Energy bounds for the spin-1 transverse-field Ising chain with bronze-mean bonds

An infinite chain has spins Sₙ of length 1 (ħ = 1). A bond of type A adds −0.5 SˣₙSˣₙ₊₁ to H, and one of type B adds −SˣₙSˣₙ₊₁. Each site adds −1.5 Sᶻₙ. The letters are those of the infinite word that A → AAAB, B → A generates. Bound the ground-state energy per site, e.

Bounds are rounded outwards (lower ones down, upper ones up). Gaps come from the printed bounds.

The word begins AAABAAABAAABAAAABAAABAAA. The letter counts transform by [[3, 1], [1, 0]], with leading eigenvalue (3 + √13)/2, so A and B have frequencies (1 + √13)/6 and (5 − √13)/6. Counting longer words in the substituted ones gives theirs likewise. Share each term equally among the windows of three spins that hold it. H is the sum of the windows' operators, so e is at least the mean of their lowest levels.

bonds | frequency | operator | lowest level
AA | (−2 + √13)/3 | −0.25 Sˣ₁Sˣ₂ − 0.25 Sˣ₂Sˣ₃ − 0.5 Sᶻ₁ − 0.5 Sᶻ₂ − 0.5 Sᶻ₃ | −1.5335
AB | (5 − √13)/6 | −0.25 Sˣ₁Sˣ₂ − 0.5 Sˣ₂Sˣ₃ − 0.5 Sᶻ₁ − 0.5 Sᶻ₂ − 0.5 Sᶻ₃ | −1.5903
BA | (5 − √13)/6 | −0.5 Sˣ₁Sˣ₂ − 0.25 Sˣ₂Sˣ₃ − 0.5 Sᶻ₁ − 0.5 Sᶻ₂ − 0.5 Sᶻ₃ | −1.5903

So e ≥ −1.5600.

On four spins equal shares give −1.5532. Shares may depend on the word, if they still add up along the chain. These optimized and rounded ones do better:

bonds | frequency | operator | lowest level
AAA | (−3 + √13)/2 | −0.1 Sˣ₁Sˣ₂ − 0.3 Sˣ₂Sˣ₃ − 0.1 Sˣ₃Sˣ₄ − 0.05 Sᶻ₁ − 0.7 Sᶻ₂ − 0.7 Sᶻ₃ − 0.05 Sᶻ₄ | −1.52422
AAB | (5 − √13)/6 | −0.1 Sˣ₁Sˣ₂ − 0.2 Sˣ₂Sˣ₃ − 0.15 Sˣ₃Sˣ₄ − 0.05 Sᶻ₁ − 0.65 Sᶻ₂ − 0.35 Sᶻ₃ − 0.1 Sᶻ₄ | −1.17921
ABA | (5 − √13)/6 | −0.2 Sˣ₁Sˣ₂ − 0.7 Sˣ₂Sˣ₃ − 0.2 Sˣ₃Sˣ₄ − 0.1 Sᶻ₁ − Sᶻ₂ − Sᶻ₃ − 0.1 Sᶻ₄ | −2.29119
BAA | (5 − √13)/6 | −0.15 Sˣ₁Sˣ₂ − 0.2 Sˣ₂Sˣ₃ − 0.1 Sˣ₃Sˣ₄ − 0.1 Sᶻ₁ − 0.35 Sᶻ₂ − 0.65 Sᶻ₃ − 0.05 Sᶻ₄ | −1.17921

So e ≥ −1.5422.

From above, cut the chain into blocks in symmetrized ground states, so that cut bonds average to zero. For example, open blocks have ground energies −3.021 for A, −3.087 for B, −6.065 for AAA, −6.134 for AAB and −6.136 for ABA. Optimized cuts give e ≤ −1.525 for blocks of up to 2 spins, −1.5322 for 4, −1.5342 for 6, −1.5354 for 8 and −1.5361 for 10. With up to six, the main blocks are BAAAB (32% of the spins), ABAA (15%) and AABAA (14%). After 6 substitutions A and B become blocks of 1549 and 469 spins that tile the chain with the frequencies of A and B. On them, matrix-product states of bond dimension 16 have energies of at most −2383.40 and −721.55, so the mean energy over the mean length gives e ≤ −1.5386.

In the optimized lower bounds below, each window may pass to the next any operator on their common spins, which can beat the shares printed above. A gap is the distance to −1.5386, as a fraction of |e| ≈ 1.5386.

spins | words | equal shares | gap | optimized | gap | time
3 | 3 | −1.5600 | 1.4% | −1.5459 | 0.47% | 0.2 s
4 | 4 | −1.5532 | 0.95% | −1.5405 | 0.12% | 0.7 s

Hence −1.5405 ≤ e ≤ −1.5386. The lower bound comes from the optimized windows of four spins in this table, by a separate certificate that is not printed.